# Onsager's bound, improved by the squares of the random-phase approximation: 5 electrons in 4 orbitals of O=CHO···H···SiH₃ with H1 1.67 Å from O2 and 1.50 Å from Si

The reacting complex O=CHO···H···SiH₃, with H1 1.67 Å from O2 and 1.50 Å from Si, in a straight line. We keep 5 electrons in 4 localized ROHF/6-31G* orbitals of the doublet, and freeze the other 36. Filled in the mean field: 1 = sp(O2), 2 = σ(H1–Si). Half filled: 3 = p(O2). Empty: 4 = σ*(H1–Si). The exchange integrals (pq|pq) listed below are rounded up, to keep the repulsion positive.

H = Σ h_pq E_pq + ½ Σ (pq|rs) (E_pq E_rs − δ_qr E_ps), where E_pq = a†_p↑ a_q↑ + a†_p↓ a_q↓. It is defined by these rounded integrals, in units of 5 millihartree, with h_pq = h_qp and (pq|rs) = (qp|rs) = (rs|pq). Any others are zero.
h11 = −622, h22 = −402, h33 = −504, h44 = −237, h12 = −23, h13 = −14, h14 = 17, h23 = −46, h24 = −50, h34 = 29
(11|11) = 178, (11|22) = 59, (11|33) = 142, (11|44) = 51, (22|22) = 114, (22|33) = 62, (22|44) = 98, (33|33) = 146, (33|44) = 54, (44|44) = 94
(12|12) = 2, (13|13) = 22, (14|14) = 2, (23|23) = 9, (24|24) = 24, (34|34) = 4
(11|12) = 4, (11|13) = −1, (11|14) = −10, (11|23) = 20, (11|24) = 9, (11|34) = −15, (22|13) = 8, (22|14) = 1, (22|23) = −11, (22|24) = 20, (22|34) = −1, (33|12) = 3, (33|13) = 1, (33|14) = −7, (33|23) = 20, (33|24) = 9, (33|34) = −15, (44|13) = 7, (44|14) = 1, (44|23) = −9, (44|24) = 16
(12|13) = 5, (12|14) = −1, (12|23) = 2, (12|24) = 2, (12|34) = −1, (13|14) = −2, (13|24) = 3, (13|34) = −1, (14|23) = −2, (14|24) = −1, (14|34) = 2, (23|34) = −4, (24|34) = −4

Proved bounds are rounded outwards, the gaps between them come from the printed numbers, and a number after “at most” is rounded up. Means, estimates and other approximate numbers below are rounded one at a time, so a list of them can miss its exact total in the last digit, and one that shows as zero may just be small. The bounds and gains that are used to compare choices come from unrounded coefficients, so a proof with rounded ones can differ from them. Choices that are combined are tuned again together, so their gains do not simply add.

The aim is to bound the lowest energy E of 5 electrons from below, by writing H as nonnegative operators plus a one-electron operator. Write E12 for E_pq with p = 1 and q = 2, n1 = E11, T12 = E12 + E21 and |A|² = A†A.

## The repulsion as a sum of squares

Measure the densities from their mean-field values: δn1 = n1 − 2, δn2 = n2 − 2, δn3 = n3 − 1 and δn4 = n4. Let X_pq be δn_p for p = q and T_pq for p < q, and W = ½ Σ (pq|rs) X_pq X_rs, summed over p ≤ q and r ≤ s. Then H − W = Σ h_pq E_pq + J − S. Here J is the mean field's Hartree potential less its Hartree energy, and S = ½ Σ (pr|rq) E_pq is the self-interaction:
J = −1301 + 616 n1 + 408 n2 + 554 n3 + 352 n4 + 11 T12 + 15 T13 − 25 T14 + 38 T23 + 67 T24 − 47 T34
S = 102 n1 + 74.5 n2 + 90.5 n3 + 62 n4 + 1.5 T12 + 2 T13 − 4 T14 + 5 T23 + 15.5 T24 − 8.5 T34

Completing the square in each X in turn (a Cholesky factorization) writes W as a sum of squares of Hermitian operators, whose weights are all positive: δn1 89, δn2 47, δn3 15, δn4 4.9, T12 0.95, T13 3.6, T14 0.47, T23 0.22, T24 7.7, T34 0.14. Dropping W, as Onsager did, leaves
H ≥ −1301 − 108 n1 − 68.5 n2 − 40.5 n3 + 53 n4 − 13.5 T12 − T13 − 4 T14 − 13 T23 + 1.5 T24 − 9.5 T34
A one-electron operator is least when the lowest eigenvectors of its matrix are filled with two electrons each. Its eigenvalues, rounded down, are −112.61, −69.35, −36.19 and 54.12, so E ≥ −1301 − 2·112.61 − 2·69.35 − 36.19 = −1701.11. Here and below, weights and slacks are shown rounded, but the weights' signs and the bounds on the eigenvalues were checked in exact arithmetic.

## A trial state

H is small enough to diagonalize numerically, so we use the ground state and its energy to choose a short trial state, allowing up to seven configurations and 26 determinants in all. For an upper bound, mix these configurations, where |22↑0⟩ means a†_1↑ a†_1↓ a†_2↑ a†_2↓ a†_3↑ acting on the vacuum, and so on:
φ1 = |22↑0⟩
φ2 = |20↑2⟩
φ3 = |2↑↑↓⟩ − 2|2↑↓↑⟩ + |2↓↑↑⟩
φ4 = 2|↑↑2↓⟩ − |↑↓2↑⟩ − |↓↑2↑⟩
φ5 = |2↑02⟩
φ6 = |2↑20⟩
The determinant |22↑0⟩ has the energy −2·622 − 2·402 − 504 + 178 + 114 + 4·59 + 2·142 + 2·62 − 2·2 − 22 − 9 = −1651. By the Slater–Condon rules, the lower triangle of ⟨φi|H + 1651|φj⟩ is
φ1: 0
φ2: 24, 267
φ3: 12, −12, 699
φ4: −15, −9, −15, 1368
φ5: 4, −25, 0, −3, 291
φ6: 2, 4, −45, 15, 4, 76
Take ψ = 100 φ1 − 9 φ2 − 2 φ3 + φ4 − 2 φ5 − 3 φ6. Then ⟨ψ|H + 1651|ψ⟩ = −27625 and ⟨ψ|ψ⟩ = 10124, so E ≤ −1651 − 27625/10124 ≤ −1653.72.

## Where the slack is

Dropping W treats every X as if it could stay at zero. But in |22↑0⟩ a transition density T_ia, from an orbital i to an emptier orbital a, has ⟨T_ia²⟩ = n_i − n_a, so the loss should be near ½ Σ (n_i − n_a)(ia|ia) = 0.5·22 + 2 + 0.5·9 + 24 + 0.5·4 = 43.5. The bounds are in fact about 47.39 apart, of which ⟨W⟩ in ψ is 39.20, and 8.19 is the one-electron operator's mean in ψ above its minimum.

## Squares that nearly vanish on the ground state

The de-excitation E_ia gives zero on the mean-field state, so a square built around it wastes little. With a little T_ia added, w E_ia + c T_ia = (w + c) E_ia + c E_ai has the form of an annihilation operator of the random-phase approximation. For any C = Σ c_pq X_pq and w > 0,
|w E_ia + C|²/w = w E_ai E_ia + ½ (T_ia C + C T_ia) + C²/w + ½ [E_ai − E_ia, C].
The two middle terms come out of W. The commutator is a one-electron operator, by [E_pq, E_rs] = δ_qr E_ps − δ_ps E_rq. The first term has to be paid for by the gap between the two orbitals' levels, which are the coefficients of n_i and n_a in the bound on H above. The operator E_ai E_ia is at most 2, and vanishes if a is empty or i is full, so for any split w = u + v with u, v ≥ 0,
2u (2 − n_i) + 2v n_a − w E_ai E_ia ≥ 0.
Subtracting this from H raises level i by 2u and lowers level a by 2v. For an estimate take C = c T_ia alone. It uses up the term ½ K T_ia² of W, where K = (ia|ia), when c + c²/w = K/2, and its commutator c (n_a − n_i) then gains c for each electron that i has more than a. The levels meet when 2w + 2c reaches their gap Δ, which gives c = KΔ/(2K + 2Δ).

| excitation i → a | K | Δ | c | w | estimated gain |
| --- | --- | --- | --- | --- | --- |
| 1 → 3 | 22 | 67.5 | 8.3 | 25.5 | 8.3 |
| 1 → 4 | 2 | 161 | 1.0 | 79.5 | 2.0 |
| 2 → 3 | 9 | 28 | 3.4 | 10.6 | 3.4 |
| 2 → 4 | 24 | 121.5 | 10.02 | 50.7 | 20.0 |
| 3 → 4 | 4 | 93.5 | 1.92 | 44.8 | 1.9 |

Excitations that share an orbital have to share its distance from the Fermi level, so begin with the best set that share none, leaving out any that gains under a tenth as much as the largest. That is 1 → 3 and 2 → 4, for an estimated gain of 28.3. Once T_ia² is used up, W can stay positive only if its other terms with T_ia go too. So each further X_pq enters C with about (ia|pq)/(1 + 2c/w), less whatever any other squares already take of that coupling. Since all the levels have to fit around one Fermi level, we take w and its split into u and v from a numerical optimization of every coefficient, and then tune them to suit this rule for C.

For 1 → 3 take u = 11 and v = 0:
44 − 22 n1 − 11 E31E13 ≥ 0
|11 E13 + C13|²/11 ≥ 0, with C13 = 6.75 T13 − 0.7 δn1 + 3 δn2 + 0.2 δn3 + 2.7 δn4 + 2.2 T12 − 0.9 T14 + 0.31 T24 − 0.3 T34
½ [E31 − E13, C13] = −6.75 n1 + 6.75 n3 − 0.45 T13 + 0.15 T14 + 1.1 T23 − 0.45 T34

For 2 → 4 take u = 0 and v = 23:
46 n4 − 23 E42E24 ≥ 0
|23 E24 + C24|²/23 ≥ 0, with C24 = 8.67 T24 + 5.1 δn1 + 11.3 δn2 + 5.1 δn3 + 9 δn4 + 1.1 T12 + 1.31 T13 − 0.5 T14 − 2.3 T34
½ [E42 − E24, C24] = −8.67 n2 + 8.67 n4 + 0.25 T12 + 0.55 T14 + 1.15 T23 + 1.15 T24

Subtract all these nonnegative operators from H. An exact Cholesky factorization confirms that what remains of W is still a sum of squares. Its terms in the T_ia² are roughly
0.033 T13² + 0.92 T14² + 4.5 T23² + 0.053 T24² + 1.8 T34²
Dropping it leaves
H ≥ −1345 − 79.25 n1 − 59.83 n2 − 47.25 n3 − 1.67 n4 − 13.75 T12 − 0.55 T13 − 4.7 T14 − 15.25 T23 + 0.35 T24 − 9.05 T34
Its eigenvalues, rounded down, are −88.32, −62.77, −37.54 and 0.6, so E ≥ −1345 − 2·88.32 − 2·62.77 − 37.54 = −1684.72.

The lower bound is at most 31.00 below the upper bound. Evaluating each nonnegative part in ψ shows where that slack lies.

| part | slack |
| --- | --- |
| the bound on E31E13 | 0.01 |
| the square for 1 → 3 | 4.22 |
| the bound on E42E24 | 0.51 |
| the square for 2 → 4 | 3.01 |
| what remains of W | 8.78 |
| the one-electron part | 14.46 |
| rounding of the total and of the rows above | 0.01 |

## What to add next

- A square for another excitation takes its exchange integral out of W, but competes for the same gaps.
- The bound on E_ai E_ia is loose when both electrons have moved from i to a. Squares of pair operators can put that slack to use. A plain square leaves a loss of K − 2c = K²/(K + Δ), which is roughly twice the pair's true correlation energy, so they should win back about half of that.
- Any sum q of the δn is an integer, so q(q + 1) ≥ 0 and q(q − 1) ≥ 0. Subtracting a multiple of the first spends some of W to lower those orbitals' levels, and of the second to raise them, which can leave more room for u and v.
- A leftover term in T_ia lets the one-electron part mix i and a without paying any repulsion. Centring the squares on another density adds that density's potential, which can cancel the term.

With every coefficient optimized numerically, the inequalities used so far would give about −1683.70. The table has a selection of candidates. The last column is how much each candidate would add to that, optimized in the same way (computed, not proved).

| candidate | evidence | gain |
| --- | --- | --- |
| a square for 1 → 4 | what remains of W's T14² term is 1.8 in ψ, and level 4 is now 77.6 above level 1 | 1.35 |
| a square for 2 → 3 | what remains of W's T23² term is 4.5 in ψ, and level 3 is now 12.6 above level 2 | 4.26 |
| a square for 3 → 4 | what remains of W's T34² term is 1.8 in ψ, and level 4 is now 45.6 above level 3 | 2.97 |
| pair squares for 2 → 4 | ½ K²/(K + Δ) ≈ 1.98 | 1.66 |
| a downward shift of levels 2 and 4 | now at −59.8 and −1.7 | 1.35 |
| an upward shift of levels 2 and 4 | now at −59.8 and −1.7 | 0.00 |
| a downward shift of level 3 | now at −47.3 | 0.00 |
| an upward shift of level 3 | now at −47.3 | 1.36 |
| new centres | T23 has the coefficient −15.3, and level 3 is now 12.6 above level 2 | 5.83 |

Go through the best candidates in order of gain, keeping each that still adds enough to those already kept, up to three now and two more in a second and last round. What counts as enough is set afresh in each round, from its best gain and the distance to the upper bound. Take new centres, a square for 2 → 3 and a square for 3 → 4, for a bound of about −1668.14.

After that the others would add: a square for 1 → 4, 1.67; pair squares for 2 → 4, 1.91; a downward shift of levels 2 and 4, 0.40; an upward shift of levels 2 and 4, 0.00; a downward shift of level 3, 0.00; an upward shift of level 3, 0.76.

Take pair squares for 2 → 4 and a square for 1 → 4 as well, for a bound of about −1664.53.

## The improved proof

Start again from Onsager's form of H, with new weights and with operators D in place of the C. The weights are found as before, and the D follow the same rule as the C. With that rule and the rounding, the proof can fall short of the optimized bound.

With the pair operator P_p = a_p↓ a_p↑, the bound on E_ai E_ia still holds after subtracting 2u |P_i†|² + 2v |P_a|². Put in their place 2u |P_i† + t P_a†|² + 2v |P_a + t P_i|², which nearly vanish if −t is near the amplitude for moving the pair from i to a. Since 2 (P_a†P_i + P_i†P_a) = T_ia² − 2 E_ai E_ia + n_a − n_i, 2|P_i|² ≤ n_i and 2|P_a†|² ≤ 2 − n_a, that gives
2u (2 − n_i) + 2v n_a + ½ s (T_ia² + n_a − n_i) + u t² (2 − n_a) + v t² n_i − w E_ai E_ia ≥ 0,
where s = 2 (u + v) t and w = u + v + s. We round u t² and v t² up.

For 1 → 3 take u = 14.3 and v = 0:
57.2 − 28.6 n1 − 14.3 E31E13 ≥ 0
|14.3 E13 + D13|²/14.3 ≥ 0, with D13 = 7.22 T13 − 1.4 δn1 + 3.3 δn2 − 0.2 δn3 + 3 δn4 + 2.4 T12 − 0.69 T14 − 0.06 T23 + 0.39 T24 − 0.21 T34
½ [E31 − E13, D13] = −7.22 n1 + 7.22 n3 + 0.03 T12 − 0.6 T13 + 0.105 T14 + 1.2 T23 − 0.345 T34

For 2 → 4 take u = 0, v = 19.7 and s = 7.3, so that t ≈ 0.19:
−2.97 n2 + 43.05 n4 + 3.65 T24² − 27 E42E24 ≥ 0
|27 E24 + D24|²/27 ≥ 0, with D24 = 6.66 T24 + 5.5 δn1 + 13.3 δn2 + 5.5 δn3 + 10.6 δn4 + 1.2 T12 + 1.46 T13 − 0.52 T14 − 0.1 T23 − 2.18 T34
½ [E42 − E24, D24] = −6.66 n2 + 6.66 n4 + 0.26 T12 + 0.6 T14 + 1.09 T23 + 1.35 T24 − 0.05 T34

For 2 → 3 take u = 6.4 and v = 0:
25.6 − 12.8 n2 − 6.4 E32E23 ≥ 0
|6.4 E23 + D23|²/6.4 ≥ 0, with D23 = 2.86 T23 + 8.5 δn1 − 5.7 δn2 + 8.8 δn3 − 4.5 δn4 + T12 − 0.03 T13 − 0.49 T14 − 0.01 T24 − 0.83 T34
½ [E32 − E23, D23] = −2.86 n2 + 2.86 n3 + 0.015 T12 + 0.5 T13 − 7.25 T23 + 0.415 T24 − 0.005 T34

For 3 → 4 take u = 0 and v = 14.8:
29.6 n4 − 14.8 E43E34 ≥ 0
|14.8 E34 + D34|²/14.8 ≥ 0, with D34 = 1.49 T34 − 8.8 δn1 − 0.3 δn2 − 9.2 δn3 + 0.4 δn4 − 0.3 T12 − 0.21 T13 + 0.91 T14 − 1.91 T23 − 0.6 T24
½ [E43 − E34, D34] = −1.49 n3 + 1.49 n4 − 0.455 T13 − 0.105 T14 + 0.3 T23 − 0.955 T24 − 4.8 T34

For 1 → 4 take u = 4.1 and v = 0:
16.4 − 8.2 n1 − 4.1 E41E14 ≥ 0
|4.1 E14 + D14|²/4.1 ≥ 0, with D14 = 0.72 T14 − 5.6 δn1 + 0.7 δn2 − 3.2 δn3 + 0.7 δn4 − 0.4 T12 − 0.39 T13 − 0.63 T23 − 0.08 T24 + 0.5 T34
½ [E41 − E14, D14] = −0.72 n1 + 0.72 n4 + 0.04 T12 − 0.25 T13 − 3.15 T14 − 0.2 T24 − 0.195 T34

To recentre, replace each X by X − x in the D and in what remains of W, and each E_ia in its square by E_ia − x_ia/2. These squares stay nonnegative, and the commutators don't change. The x are tuned numerically along with the weights, and x_ia tends to have the opposite sign to the leftover coefficient of T_ia:
−0.06 for δn1, −0.12 for δn2, 0.12 for δn3, 0.06 for δn4, 0.26 for T12, −0.12 for T13, 0.4 for T23, 0.42 for T34
The old squares minus the new ones is linear in the X, and joins the one-electron part. It is Σ (pq|rs) x_pq (X_rs − ½ x_rs) + ½ Σ (w − 2s) x_ia (T_ia − ½ x_ia). That comes to
−0.68976 + 5.2 n1 − 9.68 n2 + 7.16 n3 − 7.14 n4 + 0.42 T12 − 2.978 T13 − 0.28 T14 + 5.7 T23 − 2.42 T24 + 2.268 T34

Subtract all these nonnegative operators from H. An exact Cholesky factorization confirms that what remains of W is still a sum of squares. Its terms in the T_ia² are roughly
0.015 T13² + 0.017 T14² + 0.018 T23² + 0.011 T24² + 0.012 T34²
Dropping it leaves
H ≥ −1400.88976 − 58.06 n1 − 52.89 n2 − 41.93 n3 − 35.66 n4 − 13.425 T12 − 3.173 T13 − 1.73 T14 − 2.64 T23 − 1.53 T24 − 1.837 T34
Its eigenvalues, rounded down, are −69.95, −41.82, −41.67 and −35.12, so E ≥ −1400.88976 − 2·69.95 − 2·41.82 − 41.67 = −1666.09976.

The lower bound is at most 12.38 below the upper bound. Evaluating each nonnegative part in ψ shows where that slack lies.

| part | slack |
| --- | --- |
| the bound on E31E13 | 0.01 |
| the square for 1 → 3 | 3.77 |
| the bound on E42E24 | 0.49 |
| the square for 2 → 4 | 1.14 |
| the bound on E32E23 | 0.18 |
| the square for 2 → 3 | 3.02 |
| the bound on E43E34 | 0.40 |
| the square for 3 → 4 | 0.89 |
| the bound on E41E14 | 0.00 |
| the square for 1 → 4 | 0.42 |
| what remains of W | 0.51 |
| the one-electron part | 1.56 |
| rounding of the total and of the rows above | −0.01 |

## Result

So, rounding outwards, −1666.10 ≤ E ≤ −1653.72 is proved for this Hamiltonian. The window is 12.38 wide (about 62 millihartree), against the 2.72 by which the upper bound lies below the mean-field determinant. Diagonalizing in floating point gives E ≈ −1653.85, which isn't part of the proof.

# The same method for 5 electrons in 4 orbitals of O=CHO···H···SiH₃ with H1 2.26 Å from O2 and 1.47 Å from Si

The reacting complex O=CHO···H···SiH₃, with H1 2.26 Å from O2 and 1.47 Å from Si, in a straight line. We keep 5 electrons in 4 localized ROHF/6-31G* orbitals of the doublet, and freeze the other 36. Filled in the mean field: 1 = sp(O2), 2 = σ(H1–Si). Half filled: 3 = p(O2). Empty: 4 = σ*(H1–Si). The exchange integrals (pq|pq) listed below are rounded up, to keep the repulsion positive.

H = Σ h_pq E_pq + ½ Σ (pq|rs) (E_pq E_rs − δ_qr E_ps), where E_pq = a†_p↑ a_q↑ + a†_p↓ a_q↓. It is defined by these rounded integrals, in units of 10 millihartree, with h_pq = h_qp and (pq|rs) = (qp|rs) = (rs|pq). Any others are zero.
h11 = −299, h22 = −178, h33 = −246, h44 = −101, h12 = −4, h13 = −5, h14 = 3, h23 = −7, h24 = −21, h34 = 5
(11|11) = 89, (11|22) = 22, (11|33) = 74, (11|44) = 19, (22|22) = 59, (22|33) = 22, (22|44) = 49, (33|33) = 78, (33|44) = 19, (44|44) = 46
(12|12) = 1, (13|13) = 12, (14|14) = 1, (23|23) = 1, (24|24) = 12, (34|34) = 1
(11|12) = 1, (11|14) = −2, (11|23) = 4, (11|24) = 4, (11|34) = −3, (22|12) = −1, (22|13) = 2, (22|23) = −3, (22|24) = 9, (33|12) = 1, (33|14) = −2, (33|23) = 4, (33|24) = 4, (33|34) = −3, (44|13) = 2, (44|23) = −2, (44|24) = 7
(12|13) = 1, (13|24) = 1, (24|34) = −1

The aim is to bound the lowest energy E of 5 electrons from below, by writing H as nonnegative operators plus a one-electron operator.

## The repulsion as a sum of squares

Measure the densities from their mean-field values: δn1 = n1 − 2, δn2 = n2 − 2, δn3 = n3 − 1 and δn4 = n4. Then H − W = Σ h_pq E_pq + J − S.
J = −615 + 296 n1 + 184 n2 + 270 n3 + 155 n4 + T12 + 4 T13 − 6 T14 + 6 T23 + 30 T24 − 9 T34
S = 51.5 n1 + 36.5 n2 + 46 n3 + 30 n4 − T14 + 0.5 T23 + 8 T24 − 1.5 T34

Completing the square in each X in turn (a Cholesky factorization) writes W as a sum of squares of Hermitian operators, whose weights are all positive: δn1 45, δn2 27, δn3 8.1, δn4 2.6, T12 0.42, T13 5.4, T14 0.47, T23 0.17, T24 4.9, T34 0.24. Dropping W, as Onsager did, leaves
H ≥ −615 − 54.5 n1 − 30.5 n2 − 22 n3 + 24 n4 − 3 T12 − T13 − 2 T14 − 1.5 T23 + T24 − 2.5 T34
Its eigenvalues, rounded down, are −54.96, −30.37, −21.89 and 24.2, so E ≥ −615 − 2·54.96 − 2·30.37 − 21.89 = −807.55.

## A trial state

H is small enough to diagonalize numerically, so we use the ground state and its energy to choose a short trial state, allowing up to seven configurations and 26 determinants in all. For an upper bound, mix these configurations, where |22↑0⟩ means a†_1↑ a†_1↓ a†_2↑ a†_2↓ a†_3↑ acting on the vacuum, and so on:
φ1 = |22↑0⟩
φ2 = |20↑2⟩
φ3 = |2↑20⟩
φ4 = |↑220⟩
The determinant |22↑0⟩ has the energy −2·299 − 2·178 − 246 + 89 + 59 + 4·22 + 2·74 + 2·22 − 2·1 − 12 − 1 = −787. By the Slater–Condon rules, the lower triangle of ⟨φi|H + 787|φj⟩ is
φ1: 0
φ2: 12, 123
φ3: −1, 1, 44
φ4: 1, 0, 2, 42
Take ψ = 50 φ1 − 5 φ2 + φ3 − φ4. Then ⟨ψ|H + 787|ψ⟩ = −3053 and ⟨ψ|ψ⟩ = 2527, so E ≤ −787 − 3053/2527 ≤ −788.20.

## Where the slack is

Dropping W treats every X as if it could stay at zero. But in |22↑0⟩ a transition density T_ia, from an orbital i to an emptier orbital a, has ⟨T_ia²⟩ = n_i − n_a, so the loss should be near ½ Σ (n_i − n_a)(ia|ia) = 0.5·12 + 1 + 0.5·1 + 12 + 0.5·1 = 20. The bounds are in fact about 19.35 apart, of which ⟨W⟩ in ψ is 17.68, and 1.66 is the one-electron operator's mean in ψ above its minimum. Rounding accounts for the remaining 0.01.

## Squares that nearly vanish on the ground state

| excitation i → a | K | Δ | c | w | estimated gain |
| --- | --- | --- | --- | --- | --- |
| 1 → 3 | 12 | 32.5 | 4.4 | 11.9 | 4.4 |
| 1 → 4 | 1 | 78.5 | 0.5 | 38.8 | 1.0 |
| 2 → 3 | 1 | 8.5 | 0.447 | 3.8 | 0.4 |
| 2 → 4 | 12 | 54.5 | 4.92 | 22.3 | 9.8 |
| 3 → 4 | 1 | 46 | 0.5 | 22.5 | 0.5 |

Excitations that share an orbital have to share its distance from the Fermi level, so begin with the best set that share none, leaving out any that gains under a tenth as much as the largest. That is 1 → 3 and 2 → 4, for an estimated gain of 14.2. Once T_ia² is used up, W can stay positive only if its other terms with T_ia go too. So each further X_pq enters C with about (ia|pq)/(1 + 2c/w), less whatever any other squares already take of that coupling.

For 1 → 3 take u = 7.2 and v = 0:
28.8 − 14.4 n1 − 7.2 E31E13 ≥ 0
|7.2 E13 + C13|²/7.2 ≥ 0, with C13 = 3.88 T13 − 0.1 δn1 + 0.8 δn2 − 0.1 δn3 + 0.8 δn4 + 0.5 T12 + 0.12 T24
½ [E31 − E13, C13] = −3.88 n1 + 3.88 n3 + 0.25 T23

For 2 → 4 take u = 0 and v = 14:
28 n4 − 14 E42E24 ≥ 0
|14 E24 + C24|²/14 ≥ 0, with C24 = 4.53 T24 + 2.4 δn1 + 5.4 δn2 + 2.4 δn3 + 4.2 δn4 + 0.46 T13 − 0.6 T34
½ [E42 − E24, C24] = −4.53 n2 + 4.53 n4 + 0.3 T23 + 0.6 T24

Subtract all these nonnegative operators from H. An exact Cholesky factorization confirms that what remains of W is still a sum of squares. Its terms in the T_ia² are roughly
0.014 T13² + 0.50 T14² + 0.50 T23² + 0.0022 T24² + 0.47 T34²
Dropping it leaves
H ≥ −643.8 − 36.22 n1 − 25.97 n2 − 25.88 n3 − 8.53 n4 − 3 T12 − T13 − 2 T14 − 2.05 T23 + 0.4 T24 − 2.5 T34
Its eigenvalues, rounded down, are −37.4, −27.21, −23.99 and −8.02, so E ≥ −643.8 − 2·37.4 − 2·27.21 − 23.99 = −797.01.

The lower bound is at most 8.81 below the upper bound.

| part | slack |
| --- | --- |
| the bound on E31E13 | 0.00 |
| the square for 1 → 3 | 2.11 |
| the bound on E42E24 | 0.28 |
| the square for 2 → 4 | 1.06 |
| what remains of W | 2.01 |
| the one-electron part | 3.34 |
| rounding of the total and of the rows above | 0.01 |

## What to add next

With every coefficient optimized numerically, the inequalities used so far would give about −796.63. The table has a selection of candidates. The last column is how much each candidate would add to that, optimized in the same way (computed, not proved).

| candidate | evidence | gain |
| --- | --- | --- |
| a square for 1 → 4 | what remains of W's T14² term is 1.0 in ψ, and level 4 is now 27.7 above level 1 | 0.91 |
| a square for 2 → 3 | what remains of W's T23² term is 0.5 in ψ, and level 3 is now 0.1 above level 2 | 0.94 |
| a square for 3 → 4 | what remains of W's T34² term is 0.5 in ψ, and level 4 is now 17.4 above level 3 | 1.02 |
| pair squares for 2 → 4 | ½ K²/(K + Δ) ≈ 1.08 | 0.69 |
| a downward shift of levels 2 and 4 | now at −26.0 and −8.5 | 1.31 |
| an upward shift of levels 2 and 4 | now at −26.0 and −8.5 | 0.00 |
| a downward shift of level 3 | now at −25.9 | 0.00 |
| an upward shift of level 3 | now at −25.9 | 1.47 |
| new centres | T23 has the coefficient −2.1, and level 3 is now 0.1 above level 2 | 1.65 |

Take new centres, a square for 3 → 4 and a square for 2 → 3, for a bound of about −793.23. We also tried an upward shift of level 3 and a downward shift of levels 2 and 4, each on top of the first, but the gains were only 0.22 and 0.05.

After that the others would add: a square for 1 → 4, 1.10; pair squares for 2 → 4, 0.92; a downward shift of levels 2 and 4, 0.07; an upward shift of levels 2 and 4, 0.00; a downward shift of level 3, 0.00; an upward shift of level 3, 0.34.

Take a square for 1 → 4 and pair squares for 2 → 4 as well, for a bound of about −791.19.

## The improved proof

Start again from Onsager's form of H, with new weights and with operators D in place of the C.

For 1 → 3 take u = 10.3 and v = 0:
41.2 − 20.6 n1 − 10.3 E31E13 ≥ 0
|10.3 E13 + D13|²/10.3 ≥ 0, with D13 = 4.23 T13 − 0.1 δn1 + 0.9 δn2 − 0.1 δn3 + 0.9 δn4 + 0.5 T12 + 0.16 T24 + 0.02 T34
½ [E31 − E13, D13] = −4.23 n1 + 4.23 n3 − 0.01 T14 + 0.25 T23

For 2 → 4 take u = 0, v = 13 and s = 4.1, so that t ≈ 0.16:
−1.72 n2 + 28.05 n4 + 2.05 T24² − 17.1 E42E24 ≥ 0
|17.1 E24 + D24|²/17.1 ≥ 0, with D24 = 3.3 T24 + 2.8 δn1 + 6.5 δn2 + 2.8 δn3 + 5 δn4 + 0.52 T13 − 0.68 T34
½ [E42 − E24, D24] = −3.3 n2 + 3.3 n4 + 0.34 T23 + 0.75 T24

For 3 → 4 take u = 0 and v = 2:
4 n4 − 2 E43E34 ≥ 0
|2 E34 + D34|²/2 ≥ 0, with D34 = 0.39 T34 − 2 δn1 + 0.4 δn2 − 2 δn3 + 0.3 δn4 − 0.04 T24
½ [E43 − E34, D34] = −0.39 n3 + 0.39 n4 + 0.02 T23 − 1.15 T34

For 2 → 3 take u = 0.4 and v = 0:
1.6 − 0.8 n2 − 0.4 E32E23 ≥ 0
|0.4 E23 + D23|²/0.4 ≥ 0, with D23 = 0.28 T23 + 1.6 δn1 − 1.2 δn2 + 1.6 δn3 − 0.8 δn4
½ [E32 − E23, D23] = −0.28 n2 + 0.28 n3 − 1.4 T23

For 1 → 4 take u = 0 and v = 2.2:
4.4 n4 − 2.2 E41E14 ≥ 0
|2.2 E14 + D14|²/2.2 ≥ 0, with D14 = 0.41 T14 − 1.4 δn1 − 1.4 δn3
½ [E41 − E14, D14] = −0.41 n1 + 0.41 n4 − 0.7 T14

To recentre, replace each X by X − x in the D and in what remains of W, and each E_ia in its square by E_ia − x_ia/2. The x are tuned numerically along with the weights, and x_ia tends to have the opposite sign to the leftover coefficient of T_ia:
−0.04 for δn1, −0.08 for δn2, 0.08 for δn3, 0.04 for δn4, 0.1 for T12, 0.04 for T13, 0.14 for T14, 0.04 for T23, 0.14 for T34
The old squares minus the new ones is linear in the X, and joins the one-electron part. It is Σ (pq|rs) x_pq (X_rs − ½ x_rs) + ½ Σ (w − 2s) x_ia (T_ia − ½ x_ia). That comes to
0.18974 + 0.92 n1 − 2.02 n2 + 1.84 n3 − 1.32 n4 + 0.26 T12 + 0.706 T13 + 0.214 T14 + 0.368 T23 − 0.38 T24 + 0.16 T34

Subtract all these nonnegative operators from H. An exact Cholesky factorization confirms that what remains of W is still a sum of squares. Its terms in the T_ia² are roughly
0.017 T13² + 0.014 T14² + 0.024 T23² + 0.0099 T24² + 0.0069 T34²
Dropping it leaves
H ≥ −657.61026 − 28.34 n1 − 26.42 n2 − 24.28 n3 − 17.87 n4 − 2.74 T12 − 0.294 T13 − 1.076 T14 − 0.342 T23 − 0.13 T24 − 1.19 T34
Its eigenvalues, rounded down, are −30.41, −24.53, −24.43 and −17.56, so E ≥ −657.61026 − 2·30.41 − 2·24.53 − 24.43 = −791.92026.

The lower bound is at most 3.73 below the upper bound.

| part | slack |
| --- | --- |
| the bound on E31E13 | 0.00 |
| the square for 1 → 3 | 1.74 |
| the bound on E42E24 | 0.10 |
| the square for 2 → 4 | 0.24 |
| the bound on E43E34 | 0.06 |
| the square for 3 → 4 | 0.11 |
| the bound on E32E23 | 0.01 |
| the square for 2 → 3 | 0.21 |
| the bound on E41E14 | 0.09 |
| the square for 1 → 4 | 0.16 |
| what remains of W | 0.30 |
| the one-electron part | 0.68 |
| rounding of the total and of the rows above | 0.03 |

## Result

So, rounding outwards, −791.93 ≤ E ≤ −788.20 is proved for this Hamiltonian. The window is 3.73 wide (about 37 millihartree), against the 1.2 by which the upper bound lies below the mean-field determinant. Diagonalizing in floating point gives E ≈ −788.27, which isn't part of the proof.